A spin-8 Bose gas with collision energies 9, 4, 6, 3, 0, 1, 8, 2, 2: bounds for all particle numbers

N bosons of spin f = 8 share one spatial mode, so each has 17 states. With n_F the number of pairs of total spin F = 0, 2, 4, 6, 8, 10, 12, 14, 16,
H = 9 n₀ + 4 n₂ + 6 n₄ + 3 n₆ + n₁₀ + 8 n₁₂ + 2 n₁₄ + 2 n₁₆.
Bound the ground-state energy E_N for every N, and the energy per pair e = lim 2E_N/N².

Bounds are rounded outwards (lower ones down, upper ones up), and the certificate's constant and x_F terms down. Gaps and percentages come from the printed numbers, and pair fractions are rounded to sum to 1.

The energy per pair is linear in the fractions x_F of pairs with each F, and any condensate bounds it from above. In one Zeeman state the x_F are squared Clebsch–Gordan coefficients, and the energies are about 2 for |8⟩, 2 for |7⟩, 4.092 for |6⟩, 2.815 for |5⟩, 2.259 for |4⟩, 2.582 for |3⟩, 3.101 for |2⟩, 3.046 for |1⟩ and 3.343 for |0⟩. The lowest has x = (0, 0, 0, 0, 0, 0, 0, 15/31, 16/31). Among all superpositions of two Zeeman states, the following have the two lowest interior minima. The state √p |8⟩ + √(1 − p) |−4⟩ has at most 2 p² + 2.2591 (1 − p)² + 2.7777 p(1 − p), which is at most 1.748 at p = 0.587. The state √p |8⟩ + √(1 − p) |−3⟩ has at most 2 p² + 2.5817 (1 − p)² + 3.1595 p(1 − p), which is at most 1.876 at p = 0.704. Varying all 17 amplitudes gives e ≤ 1.637, with x ≈ (0.00009, 0.00024, 0.00448, 0.11903, 0.30190, 0.19142, 0.04893, 0.03774, 0.29617).

For k = 1, …, 16, the rank-k multipole's square, N + 2 Σ R_k(F) n_F with the 6j symbol R_k(F) = 17{8 8 F; 8 8 k}, isn't negative. So G_k = Σ R_k(F) x_F ≥ −1/(N − 1), which tends to 0. Minimizing over the x_F under such conditions bounds e from below. Start from e ≥ 0 at x₈ = 1, and each time impose the violated one that gains most. Only the closest runners-up are named, and bounds come from the unrounded minima.
1. G₅ = (−65208 x₀ − 28457 x₂ + 18326 x₄ + 24409 x₆ − 8844 x₈ − 21593 x₁₀ + 14586 x₁₂ + 5577 x₁₄ + 10816 x₁₆)/65208 is −0.136 there. Imposing G₅ ≥ 0 gives e ≥ 0.797, at x₆ ≈ 0.266 and x₈ ≈ 0.734. In its place, G₈ (which was −0.22) would give 0.795, G₁ (which was −0.50) would give 0.720 and G₄ (which was −0.28) would give 0.566.
2. G₁₁ = (−78660 x₀ + 38985 x₂ − 29325 x₄ + 25845 x₆ − 25074 x₈ + 19861 x₁₀ + 17561 x₁₂ + 1721 x₁₄ + 16 x₁₆)/78660 is −0.147 there. Imposing G₁₁ ≥ 0 gives e ≥ 1.182, at x₆ ≈ 0.335, x₈ ≈ 0.486 and x₁₀ ≈ 0.179. In its place, G₇ (which was −0.17) would give 0.992, G₈ (which was −0.064) would give 0.971 and G₄ (which was −0.32) would give 0.941.
3. G₁₀ ≈ x₀ − 0.4232 x₂ + 0.212 x₄ − 0.0932 x₆ + 0.0551 x₈ − 0.1218 x₁₀ + 0.343 x₁₂ + 0.0667 x₁₄ + 0.0009 x₁₆ is −0.026 there. Imposing G₁₀ ≥ 0 gives e ≥ 1.334, at x₆ ≈ 0.205, x₈ ≈ 0.356, x₁₀ ≈ 0.158 and x₁₄ ≈ 0.281. In its place, G₁ (which was −0.52) would give 1.317.
4. G₄ = (8892 x₀ + 5421 x₂ − 217 x₄ − 3759 x₆ − 2466 x₈ + 1885 x₁₀ + 3081 x₁₂ − 2535 x₁₄ + 2704 x₁₆)/8892 is −0.232 there. Imposing G₄ ≥ 0 gives e ≥ 1.436, at x₆ ≈ 0.043, x₈ ≈ 0.210, x₁₀ ≈ 0.188, x₁₄ ≈ 0.226 and x₁₆ ≈ 0.333. In its place, G₂ (which was −0.11) would give 1.389.
All 16 now hold. As Σ x_F = 1,
9 x₀ + 4 x₂ + 6 x₄ + 3 x₆ + x₁₀ + 8 x₁₂ + 2 x₁₄ + 2 x₁₆ ≥ 1.436 + 2.562 G₅ + 4.024 G₁₁ + 5.717 G₁₀ + 0.4367 G₄ + 7.9963 x₀ + 3.8411 x₂ + 4.1428 x₄ + 2.9805 x₁₂,
so for every N, 1.436 N(N − 1) − 12.7397 N ≤ 2E_N ≤ 1.637 N(N − 1). This certificate is rounded.

Unrounded, the best condensate has, for k ≤ 8, G₁ ≈ 0, G₂ ≈ 0.089, G₃ ≈ 0.34, G₄ ≈ 0.0029, G₅ ≈ 0.0046, G₆ ≈ 0.10, G₇ ≈ 0.00014, G₈ ≈ 0.00050. With its energy rounded up to 1.637, the excess of 0.201 over 1.436 comes from the certificate's terms (multiplier times value in the unrounded state), led by 2.9805·0.0489 for x₁₂ (73%), 4.1428·0.00448 for x₄ (9%), 5.717·0.00276 for G₁₀ (8%), 2.562·0.00459 for G₅ (6%) and 4.024·0.00138 for G₁₁ (3%).

Any q of the bosons have at least the q-particle ground energy, so that energy per pair also bounds e. It can be taken for the plain H, or after subtracting the best multiples of the G_k.
q | levels | e ≥, plain | e ≥, with G_k | gap | time
2 | 9 | 0.000 | 1.436 | 14% | 2 ms
3 | 41 | 0.000 | 1.436 | 14% | 0.2 s
4 | 177 | 0.812 | 1.437 | 14% | 1 s
Gaps are shares of 467/153 − 1.637, the gain over the mean pair energy. So 1.437 ≤ e ≤ 1.637, with the lower bound from the row q = 4, whose own certificate isn't printed. With the energy capped at that upper bound, the linear program proves that the optimal condensate has x₀ ≤ 0.018 and a spin per boson, √(72 G₁), of at most 6.12.

At finite N, the bounds on E_N are:
N | ≥ (same certificate) | ≥ (linear program at this N) | ≤ (diagonalization) | ≤ (condensate)
4 | −16.9 | 1.4 | 4.9 | 9.9
5 | −17.5 | 3.7 | 10.0 | 16.4
6 | −16.7 | 7.3 | 15.1 | 24.6
8 | −10.8 | 17.5 | 35.0 | 45.9